Barta bounds for the 6fπ level of AlH¹³⁺ at R = 2

An electron in ℝ³ has H = −½Δ − 13/r_A − 1/r_B in atomic units, with A and B fixed 2 apart. With ξ = (r_A+r_B)/2 and η = (r_B−r_A)/2, 6fπ is ρe^(iφ)f(ξ)g(η), in cylindrical ρ and φ, where f has 2 nodes and g has 2 nodes. We enclose its energy E without any integral.

Bounds are rounded outwards (lower ones down, upper ones up). Gaps come from the printed bounds.

For E = −(1/2)p², 2r_Ar_B(H−E) acts on fg as the sum of
X = −(ξ²−1)∂² − 4ξ∂ + p²(ξ²−1) − 28ξ and Y = −(1−η²)∂² + 4η∂ + p²(1−η²) − 24η.
X's third eigenvalue α and Y's third β grow with p and cancel at 6fπ, so α + β ≥ 0 at some p proves E ≥ −(1/2)p². Barta's inequality, applied between the nodes, keeps them within the ranges of Xf/f and Yg/g for trial functions with the right numbers of nodes. These ratios have poles unless Xf and Yg vanish at the nodes.

From below, take p = 2.32, t = (ξ−1)/(ξ+1) in [0,1), and f = (ξ+1)^(4.0345) e^(−2.32ξ)h(t). Then Xf/f has the term (4.64×6.0345 − 28)ξ ≥ 0.00008, and the rest is −26.7891 − 20.3117t − [t(1−t)²h″ + (2 − 3.211t − 8.069t²)h′]/h. Put h = (t−0.21506)(t−0.46229)exp(∫v dt) with v ≈ 0.5422 − 0.1405t, which makes Xf vanish at 0.21506 and 0.46229. That makes the rest
−14.2474 − 0.4479t + 1.2805t² − 1.0496t³ + 0.1918t⁴ − 0.0197t⁵,
whose turning and end values are −14.2474 at t = 0, −14.2950 at 0.24, −14.2499 at 0.74 and −14.2924 at 1. Adding the ξ term's 0.00008, α ≥ −14.295.
Put g = (η−0.3354)(η−0.8145)exp(∫v dη) with v = ℓ + (η−0.3354)(η−0.8145)(0.1131), where ℓ ≈ 2.9065 − 0.1891η has the least degree that makes Yg vanish at 0.3354 and 0.8145. Then Yg/g = 5.3824 − 24η − 5.3824η² − (1−η²)(8.3091 − 1.6488η + 0.7663η² − 0.0722η³ + 0.0128η⁴) + 4η(2.9374 − 0.3192η + 0.1131η²) − (−17.4074 − 10.7387η + 1.0165η² − 0.4524η³), the last bracket coming from differentiating the factor (η−0.3354)(η−0.8145). That is
14.4807 + 0.1370η − 0.1327η² − 0.6718η³ + 0.7535η⁴ − 0.0722η⁵ + 0.0128η⁶,
whose turning and end values are 15.7212 at η = −1, 14.4514 at −0.27, 14.4991 at 0.24, 14.4488 at 0.76 and 14.5073 at 1. So β ≥ 14.448, α + β ≥ 0.153, and E ≥ −(1/2)(2.32)² ≥ −2.692. Here and below, coefficients are shown rounded, but each step and value uses the exact ones.

From above, take p = 2.3, and f = (ξ+1)^(4.086) e^(−2.3ξ)h(t). Then Xf/f has the term (4.6×6.086 − 28)ξ ≤ −0.0044, and the rest is −26.9676 − 20.7814t − [t(1−t)²h″ + (2 − 3.028t − 8.172t²)h′]/h. Put h = (t−0.2202)(t−0.4676)exp(∫v dt) with v ≈ 0.5861 − 0.1947t, which makes Xf vanish at 0.2202 and 0.4676. That makes the rest
−14.7800 − 0.1921t + 1.0913t² − 1.4557t³ + 0.3041t⁴ − 0.0379t⁵,
whose turning and end values are −14.7800 at t = 0, −14.7898 at 0.11, −14.7663 at 0.46 and −15.0704 at 1. Adding the ξ term's −0.0044, α ≤ −14.770.
Put g = (η−0.334)(η−0.814)exp(∫v dη) with v = ℓ + (η−0.334)(η−0.814)(0.249), where ℓ ≈ 2.9002 − 0.1947η has the least degree that makes Yg vanish at 0.334 and 0.814. Then Yg/g = 5.29 − 24η − 5.29η² − (1−η²)(8.3281 − 2.3546η + 1.7090η² − 0.2393η³ + 0.0620η⁴) + 4η(2.9679 − 0.4806η + 0.249η²) − (−17.7081 − 10.1579η + 1.3506η² − 0.996η³)
= 14.6700 + 0.3843η − 1.9438η² − 0.1233η³ + 1.6470η⁴ − 0.2393η⁵ + 0.0620η⁶,
whose turning and end values are 14.4135 at η = −1, 13.9281 at −0.73, 14.6890 at 0.10, 14.2826 at 0.79 and 14.4569 at 1. So β ≤ 14.689, α + β ≤ −0.081, and E ≤ −(1/2)(2.3)² ≤ −2.645.

At p = 2.32, α's floor −14.295 becomes −16.09 with the node 0.21506 at 0.20506, −29.65 with the node 0.21506 at 0.22506, −37.59 with the node 0.46229 at 0.45229 and −16.40 with the node 0.46229 at 0.47229. At p = 2.32, β's floor 14.448 becomes 10.58 with the node 0.3354 at 0.2854, 3.71 with the node 0.3354 at 0.3854, −11.83 with the node 0.8145 at 0.7645, 0.26 with the node 0.8145 at 0.8645 and 14.26 without the coefficient 0.1131. Without (ξ+1)^(4.0345), Xf/f would fall like −18.72ξ and give no bound.

Tuning p, the nodes and the polynomials in the two exponents, of the listed degrees in t and η, gives these bounds on E. It starts from a fit to the finite-difference results below. The slack is how far the floors lie under α and β at the true p.
degrees | lower | upper | gap/(−E) | slack under α, β | time
2, 2 | −2.689 | −2.609 | 3.0% | 0.02, 0.2 | 0.2 s
2, 3 | −2.679 | −2.659 | 0.75% | 0.02, 0.04 | 0.1 s
3, 4 | −2.6752 | −2.6709 | 0.16% | 0.0005, 0.01 | 0.2 s
3, 5 | −2.6744 | −2.6730 | 0.052% | 0.0005, 0.004 | 0.1 s
4, 6 | −2.67416 | −2.67381 | 0.013% | 9×10⁻⁵, 0.001 | 0.2 s
5, 8 | −2.674072 | −2.674043 | 0.0011% | 2×10⁻⁶, 0.0001 | 0.2 s
6, 10 | −2.6740617 | −2.6740592 | 9.3×10⁻⁵% | <10⁻⁶, 1×10⁻⁵ | 0.3 s

Finite differences, uncertified, give E ≈ −2.67406 and α = −β ≈ −14.46, with f vanishing at t ≈ 0.217 and 0.464 and g vanishing at η ≈ 0.336 and 0.814.